Free energy of a sixteen-vertex model on the square lattice

Each edge of the infinite square lattice is empty (0) or carries a bond (1). A vertex has Boltzmann weight 2 with no bond; 3 with two bonds in line, two bonds at a right angle or three bonds; 1 with four bonds; and is otherwise forbidden. Bound κ = lim Z^(1/N), where Z sums these weights on a rectangle of N vertices, with the outgoing edges free. The free energy per vertex is −kT ln κ.

Bounds are rounded outwards (lower ones down, upper ones up). Gaps and percentages come from the printed numbers.

Let λₙ and μₙ be the growth factors of Z per row on an open strip and on a cylinder, with rows of n vertices. Building Z column by column instead uses a matrix S that is symmetric, because the weights are mirror symmetric. Rayleigh's principle for S, with half of a strip as trial vector, gives κ^(n−m) ≥ λₙ/λₘ for even m < n, and tr Sⁿ gives κⁿ ≤ μₙ for even n (Calkin–Wilf).

Each growth factor is the top eigenvalue of a transfer matrix T, in which a row stands for the n edges that lead to the next. Rows equivalent under spatial symmetry form one class. Entry (i, j) sums the weights of all rows of class j that can follow one of class i. Rows that are forbidden, or that nothing can follow, are left out.

With no vertices a row is one free edge, so λ₀ = 2.
Strip of 1, on 0, 1: T = [5 9; 9 10], so λ₁ = (15 + √349)/2 ≈ 16.841.
Strip of 2, on 00, 01, 11: T = [13 48 45; 24 69 42; 45 84 52] maps (18, 22, 29) to (2595, 3168, 4166), so 4166/29 ≤ λ₂ ≤ 2595/18. Numerically, λ₂ ≈ 143.89.
Cylinder of 2, joined both ways round, on 00, 01, 11: T = [13 18 27; 9 36 21; 27 42 28] has the characteristic factor x³ − 77x² + 67x + 8730, so μ₂ ≈ 74.529.
Strip of 3, on 000, 001, 010, 011, 101, 111: T = [35 132 63 234 126 216; 66 186 117 330 108 216; 63 234 57 198 216 171; 117 330 99 297 216 222; 126 216 216 432 120 192; 216 432 171 444 192 268] maps (26, 32, 29, 39, 39, 51) to (32017, 39159, 35646, 47802, 47772, 62871), so 39159/32 ≤ λ₃ ≤ 62871/51. Numerically, λ₃ ≈ 1227.6.
Cylinder of 3, on 000, 001, 011, 111: T = [35 81 216 108; 27 165 216 99; 72 216 264 102; 108 297 306 136] maps (28, 31, 39, 50) to (17315, 19245, 24108, 30965), so 24108/39 ≤ μ₃ ≤ 19245/31. Numerically, μ₃ ≈ 619.15.
Strip of 4, on 0000, 0001, 0010, 0011, 0101, 0110, 0111, 1001, 1011, 1111: T = [97 372 342 630 648 306 1134 360 1188 1053; 186 516 639 912 882 567 1611 288 1152 1026; 171 639 447 810 819 270 981 594 1485 891; 315 912 810 1371 990 468 1491 612 1602 1134; 324 882 819 990 1341 513 1341 540 1530 774; 306 1134 540 936 1026 306 1080 1053 1782 954; 567 1611 981 1491 1341 540 1602 1026 1908 1140; 360 576 1188 1224 1080 1053 2052 288 1008 1044; 594 1152 1485 1602 1530 891 1908 504 1668 1020; 1053 2052 1782 2268 1548 954 2280 1044 2040 1384] maps (7, 9, 8, 11, 10, 10, 13, 11, 13, 17) to (75280, 92109, 84063, 112773, 102609, 105291, 137823, 112698, 137610, 181235), so 92109/9 ≤ λ₄ ≤ 75280/7. Numerically, λ₄ ≈ 10475.
Cylinder of 4, on 0000, 0001, 0011, 0101, 0111, 1111: T = [97 324 792 378 1188 567; 81 636 882 432 1341 486; 198 882 1305 486 1512 558; 189 864 972 720 1422 333; 297 1341 1512 711 1767 534; 567 1944 2232 666 2136 712] maps (17, 19, 24, 21, 29, 38) to (90749, 101058, 126702, 111969, 153282, 203129), so 126702/24 ≤ μ₄ ≤ 203129/38. Numerically, μ₄ ≈ 5303.8.

Each eigenvalue lies between a Rayleigh quotient and the largest ratio (Tv)ᵢ/vᵢ of a positive vector (Collatz–Wielandt), and what follows uses those enclosures unrounded, or the exact values. The table takes the best m, and gives the least gap so far in ln κ over the estimated entropy, Δ ≈ 1.11 per vertex.
n | m | κ ≥ | κ ≤ | gap/Δ | time
1 | 0 | 8.4203 | – | – | <0.01 s
2 | 0 | 8.4820 | 8.6331 | 1.6% | <0.01 s
3 | 2 | 8.5312 | – | 1.1% | <0.01 s
4 | 2 | 8.5320 | 8.5339 | 0.020% | <0.01 s
5 | 4 | 8.5326 | – | 0.014% | <0.01 s
6 | 4 | 8.532679 | 8.532710 | 0.00033% | <0.01 s
7 | 6 | 8.532687 | – | 0.00024% | <0.01 s
8 | 6 | 8.53268743 | 8.53268803 | 6.3×10⁻⁶% | <0.01 s
9 | 8 | 8.53268752 | – | 5.4×10⁻⁶% | <0.01 s
10 | 8 | 8.532687527 | 8.532687542 | 1.6×10⁻⁷% | <0.01 s

Parity matters here: λ₂/λ₁ = 8.544 exceeds κ and μ₃^(1/3) = 8.5231 is below κ. In ln κ, the row n = 4 lies 0.0073% of Δ below the best lower bound and 0.013% above the best upper one, whereas the naive λ₄^(1/4) = 10.12 lies 15% above the upper.

Altogether 2.1439043795 ≤ ln κ ≤ 2.1439043813. Averaging each vertex weight independently, like Pauling, gives κ ≈ 4 × 33/16 = 8.2500, whose logarithm lies 3.0% of Δ below the lower bound.